A particle in a polyiamond of 24 triangles

·· ·· ·· ·· ▲A ·· ·· ··
▼B ▲C ▼D ▲E ▼F ▲G ▼H ▲I
▲J ▼K ▲L ▼M ▲N ▼O ▲P ▼Q
▼R ▲S ▼T ▲U ▼V ▲W ·· ··
·· ·· ·· ·· ·· ▼X ·· ··

These equilateral triangles of side 1 are joined along their common edges. Bound the lowest eigenvalue λ₁ of the continuum −∇² with hard walls. How much must be known about the higher levels?

Bounds are rounded outwards (lower ones down, upper ones up), and the tabulated levels μ are rounded down and Ritz values up. Gaps come from the printed bounds.

The area is 6√3, so Faber–Krahn gives λ₁ ≥ 1.748. Along the three lattice directions, chord lengths ℓ are at most (4, 4, 4) in E and M; (4, 4, 3) in D, F, L and N; (4, 3, 3) in C, G, K, O, T and V. Each chord costs at least π²/ℓ², |∇ψ|² is 2/3 of the three squared derivatives' sum, and no triangle, listed or not, has a smaller Σ1/ℓ² than the first, so λ₁ ≥ (2π²/3)(1/16 + 1/16 + 1/16) ≥ 1.233.

Crouzeix–Raviart functions are linear on each triangle and match only at edge midpoints. Their lowest level μ obeys μu = 16u − 4s, where s sums u over the other edges of an edge's two triangles. By Collatz–Wielandt, the largest s/u for any positive u on the 28 inner edges bounds μ from below:

edge | u | s | s/u ≤
AF | 37 | 69 + 60 = 129 | 3.487
BC | 26 | 38 + 51 = 89 | 3.424
CD | 38 | 26 + 51 + 56 = 133 | 3.500
CK | 51 | 26 + 38 + 40 + 73 = 177 | 3.471
DE | 56 | 38 + 69 + 89 = 196 | 3.500
EF | 69 | 37 + 56 + 89 + 60 = 242 | 3.508
EM | 89 | 56 + 69 + 93 + 95 = 313 | 3.517
FG | 60 | 37 + 69 + 40 + 64 = 210 | 3.500
GH | 40 | 60 + 64 + 14 = 138 | 3.450
GO | 64 | 60 + 40 + 79 + 46 = 225 | 3.516
HI | 14 | 40 + 9 = 49 | 3.500
IQ | 9 | 14 + 16 = 30 | 3.334
JK | 40 | 51 + 16 + 73 = 140 | 3.500
JR | 16 | 40 + 16 = 56 | 3.500
KL | 73 | 51 + 40 + 93 + 70 = 254 | 3.480
LM | 93 | 89 + 73 + 70 + 95 = 327 | 3.517
LT | 70 | 73 + 93 + 37 + 43 = 246 | 3.515
MN | 95 | 89 + 93 + 79 + 72 = 333 | 3.506
NO | 79 | 64 + 95 + 72 + 46 = 277 | 3.507
NV | 72 | 95 + 79 + 43 + 36 = 253 | 3.514
OP | 46 | 64 + 79 + 16 = 159 | 3.457
PQ | 16 | 9 + 46 = 55 | 3.438
RS | 16 | 16 + 37 = 53 | 3.313
ST | 37 | 70 + 16 + 43 = 129 | 3.487
TU | 43 | 70 + 37 + 43 = 150 | 3.489
UV | 43 | 72 + 43 + 36 = 151 | 3.512
VW | 36 | 72 + 43 + 11 = 126 | 3.500
WX | 11 | 36 | 3.273

So μ ≥ 16 − 4×313/89 = 172/89, from EM. Liu's bound 1/λ₁ ≤ 1/μ + (0.1893h)² allows for what such functions miss on triangles of side h. With h = 1 it gives λ₁ ≥ 1.807. From above, take a continuous piecewise linear ψ with these values on the lattice with h = 1/2, where dots lie on the wall:

                     ·
                   ·   ·
 ·   ·   ·   ·   ·   4   ·   ·   ·
   ·   4   8  11  11   9   6   3   ·
     ·  10  16  18  16  11   6   2   ·
   ·   8  16  20  19  12   6   3   ·
 ·   5  11  16  17  12   ·   ·   ·
   ·   5   8  10   8   4   ·
     ·   ·   ·   ·   ·   1   ·
                       ·   ·
                         ·

With Σψ² = 3936 and Σψψ′ = 10029 over neighbouring pairs, λ₁ ≤ 32(11808 − 10029)/(11808 + 10029) ≤ 2.607. On finer meshes, the same two methods give:

h | edges | μ | lower | upper | gap/upper | time
1/2 | 128 | 2.237 | 2.193 | 2.596 | 16% | 10 ms
1/4 | 544 | 2.327 | 2.314 | 2.452 | 5.6% | 30 ms
1/8 | 2240 | 2.3605 | 2.357 | 2.407 | 2.1% | 60 ms
1/16 | 9088 | 2.373 | 2.372 | 2.391 | 0.79% | 0.6 s (also bounding λ₂ to λ₅)

The finest mesh also proves λ₂ ≥ ρ = 4.65. For a normalized trial state u of energy Λ < ρ and a field σ with div σ = −Λu, let η² = ∫|σ − ∇u|². Lehmann–Goerisch gives 1/λ₁ ≤ 1/Λ + ρη²/(Λ²(ρ − Λ)).

degree | triangles | η² | lower | upper Λ | gap/upper | time
2 | 96 | 0.032 | 2.340 | 2.405 | 2.7% | 20 ms
4 | 96 | 0.0076 | 2.370 | 2.3862 | 0.68% | 30 ms
2 | 204, graded | 0.00483 | 2.3758 | 2.38572 | 0.42% | 30 ms
4 | 312, graded | 3.7×10⁻⁵ | 2.381337 | 2.381413 | 0.0032% | 80 ms

Keep degree 4 without grading, whose lowest Ritz values are 2.3862, 4.677, 6.878 and 7.406. With n states, ρ must bound level n + 1 and exceed the n-th of these.

n | source of ρ | ρ | λ₁ ≥ | gap/2.3862
1 | two equal discs (Krahn–Szegő) | 3.49 | 2.362 | 1.0%
1 | h = 1/2 | 4.27 | 2.369 | 0.72%
1 | h = 1/4 | 4.54 | 2.370 | 0.68%
1 | h = 1/16 | 4.65 | 2.370 | 0.68%
2 | h = 1/16 | 6.83 | 2.374 | 0.51%
4 | h = 1/16 | 9.93 | 2.3761 | 0.42%